Which solvable potential comes closest to a spiked oscillator?

In the continuum in three dimensions, H = −∇² + V(r) (ħ = 1, mass ½), with V(r) = r² + 0.1/r^(3/2). With n radial nodes, bound the levels (n = 0, ℓ = 1), (n = 1, ℓ = 0), (n = 1, ℓ = 1) and (n = 2, ℓ = 0) by pointwise comparison with solvable potentials. Errors, in brackets, are relative to the kinetic energy.

Bounds are rounded outwards (lower ones down, upper ones up). Errors and the gap come from the printed numbers.

Let U be V plus the centrifugal term. If U − W ≥ c everywhere, min–max puts each level above c plus W's level, and U − W ≤ c puts it below. Each c is proved in interval arithmetic, for rounded parameters. Only some of the forms tried are listed. On each side the last is the best, leaving aside any that barely improves on a simpler one. Errors are measured from the middle of the node count's interval.

For n = 0, ℓ = 1, U = r² + 0.1/r^(3/2) + 2/r², and a validated node count gives 5.06876 < E < 5.06877, with a kinetic energy near 2.47.
- The Coulomb form, W = s(s − 1)/r² − b/r, has the level −b²/(2n + 2s)². With s = 2 and b = 5.68: W = 2/r² − 5.68/r and U − W ≥ 6.075, tightest at r ≈ 1.4. Adding −(5.68/4)² ≈ −2.016 gives E ≥ 4.05 (41%).
- The oscillator form, W = s(s − 1)/r² + b²r², has the level b(4n + 2s + 1). With s = 2 and b = 0.992: W = 2/r² + 0.984064r² and U − W ≥ 0.0901, tightest at r ≈ 1.6. Adding 0.992·5 ≈ 4.9600 gives E ≥ 5.050 (0.76%).
- From below, the search found no gain from moving s away from 2 in the Coulomb and oscillator forms.
- Pseudoharmonic, with s = 2.03 and b = 1: W = 2.0909/r² + r² and U − W ≤ 0.01405, tightest at r ≈ 1.5. Adding 1·5.06 ≈ 5.06000 gives E ≤ 5.0741 (0.22%).
The gap is 0.98%. This is how far the two best curves lie from U:
r | 0.62 | 1 | 1.5 | 2 | 2.6
probability inside r | 2% | 15% | 51% | 84% | 98%
oscillator, below | 0.1209 | 0.0258 | 0.0002 | 0.0090 | 0.0415
pseudoharmonic, above | 0.0457 | 0.0050 | 0.00002 | 0.0014 | 0.0036

For n = 1, ℓ = 0, U = r² + 0.1/r^(3/2), and a validated node count gives 7.1189 < E < 7.1190, with a kinetic energy near 3.46.
- Oscillator, with s = 1 and b = 0.996: W = 0.992016r² and U − W ≥ 0.067, tightest at r ≈ 1.9. Adding 0.996·7 ≈ 6.9720 gives E ≥ 7.039 (2.3%).
- Pseudoharmonic, with s = 1.06 and b = 1: W = 0.0636/r² + r² and U − W ≤ 0.041, tightest at r ≈ 0.72. Adding 1·7.12 ≈ 7.1200 gives E ≤ 7.161 (1.2%).

For n = 1, ℓ = 1, U = r² + 0.1/r^(3/2) + 2/r², and a validated node count gives 9.0636 < E < 9.0637, with a kinetic energy near 4.48.
- Coulomb, with s = 2 and b = 10.4: W = 2/r² − 10.4/r and U − W ≥ 9.048, tightest at r ≈ 1.7. Adding −(10.4/6)² ≈ −3.004 gives E ≥ 6.04 (67%).
- Oscillator, with s = 2 and b = 0.997: W = 2/r² + 0.994009r² and U − W ≥ 0.0592, tightest at r ≈ 2.1. Adding 0.997·9 ≈ 8.9730 gives E ≥ 9.032 (0.71%).
- Pseudoharmonic, with s = 2.03 and b = 1: W = 2.0909/r² + r² and U − W ≤ 0.0141, tightest at r ≈ 1.5. Adding 1·9.06 ≈ 9.0600 gives E ≤ 9.075 (0.25%).

For n = 2, ℓ = 0, U = r² + 0.1/r^(3/2), and a validated node count gives 11.1096 < E < 11.1097, with a kinetic energy near 5.46.
- Oscillator, with s = 1 and b = 0.998: W = 0.996004r² and U − W ≥ 0.0498, tightest at r ≈ 2.3. Adding 0.998·11 ≈ 10.9780 gives E ≥ 11.027 (1.5%).
- Pseudoharmonic, with s = 1.06 and b = 1: W = 0.0636/r² + r² and U − W ≤ 0.041, tightest at r ≈ 0.72. Adding 1·11.12 ≈ 11.1200 gives E ≤ 11.161 (0.94%).

By these comparisons, the step from (n = 0, ℓ = 1) up to (n = 1, ℓ = 0) is between 1.96 and 2.12, which proves their order.